Temple's inequality for a lattice exciton on a square pyramid

The bonds ⟨ij⟩ are 1–2, 1–4, 1–5, 2–3, 2–5, 3–4, 3–5, 4–5. An electron hops with amplitude −t and a hole with −t′. They have energy U on the same site and V on bonded sites. Enclose the lowest eigenvalue E₀ for
  (a) t = 2; t′ = 3; U = −6; V = −1
  (b) t = 1; t′ = 1; U = −8; V = −2
  (c) t = 1; t′ = 1; U = −3; V = −1

Bounds on energies and overlaps are rounded outwards (lower ones down, upper ones up). Percentages come from the rounded numbers as printed.

(a) Let ψ depend on the particles' sites, in the order named. No off-diagonal element is positive, so by Perron–Frobenius some ground state is nonnegative and has every symmetry. Up to the site permutations (1 2 3 4) and (1 3), the amplitudes (with their weights) are ψ₁ on [1,1] (4), ψ₂ on [1,2] (8), ψ₃ on [1,3] (4), ψ₄ on [1,5] (4), ψ₅ on [5,1] (4), ψ₆ on [5,5] (1). The weight w counts the configurations that share an amplitude. H is symmetric for the squared norm Σ wψ², and ⟨H⟩ = Σ wψ(Hψ)/Σ wψ². On the amplitudes, H acts as
  (Hψ)₁ = −6ψ₁ − 10ψ₂ − 3ψ₄ − 2ψ₅
  (Hψ)₂ = −5ψ₁ − ψ₂ − 5ψ₃ − 3ψ₄ − 2ψ₅
  (Hψ)₃ = −10ψ₂ − 3ψ₄ − 2ψ₅
  (Hψ)₄ = −3ψ₁ − 6ψ₂ − 3ψ₃ − 5ψ₄ − 2ψ₆
  (Hψ)₅ = −2ψ₁ − 4ψ₂ − 2ψ₃ − 7ψ₅ − 3ψ₆
  (Hψ)₆ = −8ψ₄ − 12ψ₅ − 6ψ₆

Delete row and column 2. What is left maps (1, 1, 2, 2, 4) to (−16, −10, −24, −30, −64), so none of its levels is below the smallest entry-by-entry ratio of the second vector to the first (Barta). By interlacing, the second level of these equations is at least β = −16. Then ⟨(H − E₀)(H − β)⟩ ≥ 0 gives E₀ ≥ ⟨H⟩ − σ²/(β − ⟨H⟩), for a state of variance σ² with ⟨H⟩ < β (Temple), while E₀ ≤ ⟨H⟩.

ψ = (1, 1, 1, 1, 1, 2) has Hψ = (−21, −16, −15, −21, −21, −32), and
  ⟨ψ|ψ⟩ = 4 + 8 + 4 + 4 + 4 + 4 = 28
  ⟨ψ|Hψ⟩ = −84 − 128 − 60 − 84 − 84 − 64 = −504
  ⟨Hψ|Hψ⟩ = 1764 + 2048 + 900 + 1764 + 1764 + 1024 = 9264
So ⟨H⟩ = −504/28 = −18 and σ² = 9264/28 − (504/28)² ≈ 6.8571. In terms of the three sums, Temple's bound is (β⟨ψ|Hψ⟩ − ⟨Hψ|Hψ⟩)/(β⟨ψ|ψ⟩ − ⟨ψ|Hψ⟩), so E₀ ≥ [−16·(−504) − 9264]/[−16·28 + 504] = −150/7 ≥ −21.4286.

ψ = (10, 8, 7, 10, 10, 16) has Hψ = (−190, −143, −130, −181, −184, −296), and
  ⟨ψ|ψ⟩ = 400 + 512 + 196 + 400 + 400 + 256 = 2164
  ⟨ψ|Hψ⟩ = −7600 − 9152 − 3640 − 7240 − 7360 − 4736 = −39728
  ⟨Hψ|Hψ⟩ = 144400 + 163592 + 67600 + 131044 + 135424 + 87616 = 729676
So ⟨H⟩ = −39728/2164 = −9932/541 ≤ −18.3585 and σ² = 729676/2164 − (39728/2164)² ≈ 0.1505. Then E₀ ≥ [−16·(−39728) − 729676]/[−16·2164 + 39728] = −2137/116 ≥ −18.4225. This state's squared overlap with the ground state is at least (β − ⟨H⟩)/(β − E₀) (Eckart), and so by the lower bound at least 0.973.

Hence −18.4225 ≤ E₀ ≤ −18.3585, a gap of 0.52% of the trial energy's depth below the best unsymmetrized configuration (at −6). Numerically (uncertified) E₀ ≈ −18.3660, so the lower bound has 88% of the slack.

(b) Now
  (Hψ)₁ = −8ψ₁ − 4ψ₂ − ψ₄ − ψ₅
  (Hψ)₂ = −2ψ₁ − 2ψ₂ − 2ψ₃ − ψ₄ − ψ₅
  (Hψ)₃ = −4ψ₂ − ψ₄ − ψ₅
  (Hψ)₄ = −ψ₁ − 2ψ₂ − ψ₃ − 4ψ₄ − ψ₆
  (Hψ)₅ = −ψ₁ − 2ψ₂ − ψ₃ − 4ψ₅ − ψ₆
  (Hψ)₆ = −4ψ₄ − 4ψ₅ − 8ψ₆

Delete row and column 2. What is left maps (1, 1, 1, 1, 4) to (−10, −2, −10, −10, −40), so β = −10.

ψ = (2, 1, 1, 1, 1, 4) has Hψ = (−22, −10, −6, −13, −13, −40), and
  ⟨ψ|ψ⟩ = 16 + 8 + 4 + 4 + 4 + 16 = 52
  ⟨ψ|Hψ⟩ = −176 − 80 − 24 − 52 − 52 − 160 = −544
  ⟨Hψ|Hψ⟩ = 1936 + 800 + 144 + 676 + 676 + 1600 = 5832
So ⟨H⟩ = −544/52 = −136/13 ≤ −10.4615 and σ² = 5832/52 − (544/52)² ≈ 2.7101. Then E₀ ≥ [−10·(−544) − 5832]/[−10·52 + 544] = −49/3 ≥ −16.3334.

ψ = (7, 3, 2, 4, 4, 12) has Hψ = (−76, −32, −20, −43, −43, −128), and
  ⟨ψ|ψ⟩ = 196 + 72 + 16 + 64 + 64 + 144 = 556
  ⟨ψ|Hψ⟩ = −2128 − 768 − 160 − 688 − 688 − 1536 = −5968
  ⟨Hψ|Hψ⟩ = 23104 + 8192 + 1600 + 7396 + 7396 + 16384 = 64072
So ⟨H⟩ = −5968/556 = −1492/139 ≤ −10.7338 and σ² = 64072/556 − (5968/556)² ≈ 0.0227. Then E₀ ≥ [−10·(−5968) − 64072]/[−10·556 + 5968] = −183/17 ≥ −10.7648. This state's squared overlap with the ground state is at least 0.959.

Hence −10.7648 ≤ E₀ ≤ −10.7338, a gap of 1.1% of the trial energy's depth below the best unsymmetrized configuration (at −8). Numerically E₀ ≈ −10.7376, so the lower bound has 88% of the slack.

(c) Now
  (Hψ)₁ = −3ψ₁ − 4ψ₂ − ψ₄ − ψ₅
  (Hψ)₂ = −2ψ₁ − ψ₂ − 2ψ₃ − ψ₄ − ψ₅
  (Hψ)₃ = −4ψ₂ − ψ₄ − ψ₅
  (Hψ)₄ = −ψ₁ − 2ψ₂ − ψ₃ − 3ψ₄ − ψ₆
  (Hψ)₅ = −ψ₁ − 2ψ₂ − ψ₃ − 3ψ₅ − ψ₆
  (Hψ)₆ = −4ψ₄ − 4ψ₅ − 3ψ₆

Delete row and column 2. What is left maps (1, 1, 1, 1, 2) to (−5, −2, −7, −7, −14), so β = −7.

ψ = (3, 2, 2, 2, 2, 4) has Hψ = (−21, −16, −12, −19, −19, −28), and
  ⟨ψ|ψ⟩ = 36 + 32 + 16 + 16 + 16 + 16 = 132
  ⟨ψ|Hψ⟩ = −252 − 256 − 96 − 152 − 152 − 112 = −1020
  ⟨Hψ|Hψ⟩ = 1764 + 2048 + 576 + 1444 + 1444 + 784 = 8060
So ⟨H⟩ = −1020/132 = −85/11 ≤ −7.7272 and σ² = 8060/132 − (1020/132)² ≈ 1.3499. Then E₀ ≥ [−7·(−1020) − 8060]/[−7·132 + 1020] = −115/12 ≥ −9.5834.

ψ = (8, 6, 5, 8, 8, 13) has Hψ = (−64, −48, −40, −62, −62, −103), and
  ⟨ψ|ψ⟩ = 256 + 288 + 100 + 256 + 256 + 169 = 1325
  ⟨ψ|Hψ⟩ = −2048 − 2304 − 800 − 1984 − 1984 − 1339 = −10459
  ⟨Hψ|Hψ⟩ = 16384 + 18432 + 6400 + 15376 + 15376 + 10609 = 82577
So ⟨H⟩ = −10459/1325 ≤ −7.8935 and σ² = 82577/1325 − (10459/1325)² ≈ 0.0136. Then E₀ ≥ [−7·(−10459) − 82577]/[−7·1325 + 10459] = −2341/296 ≥ −7.9088. This state's squared overlap with the ground state is at least 0.983.

Hence −7.9088 ≤ E₀ ≤ −7.8935, a gap of 0.31% of the trial energy's depth below the best unsymmetrized configuration (at −3). Numerically E₀ ≈ −7.8958, so the lower bound has 85% of the slack.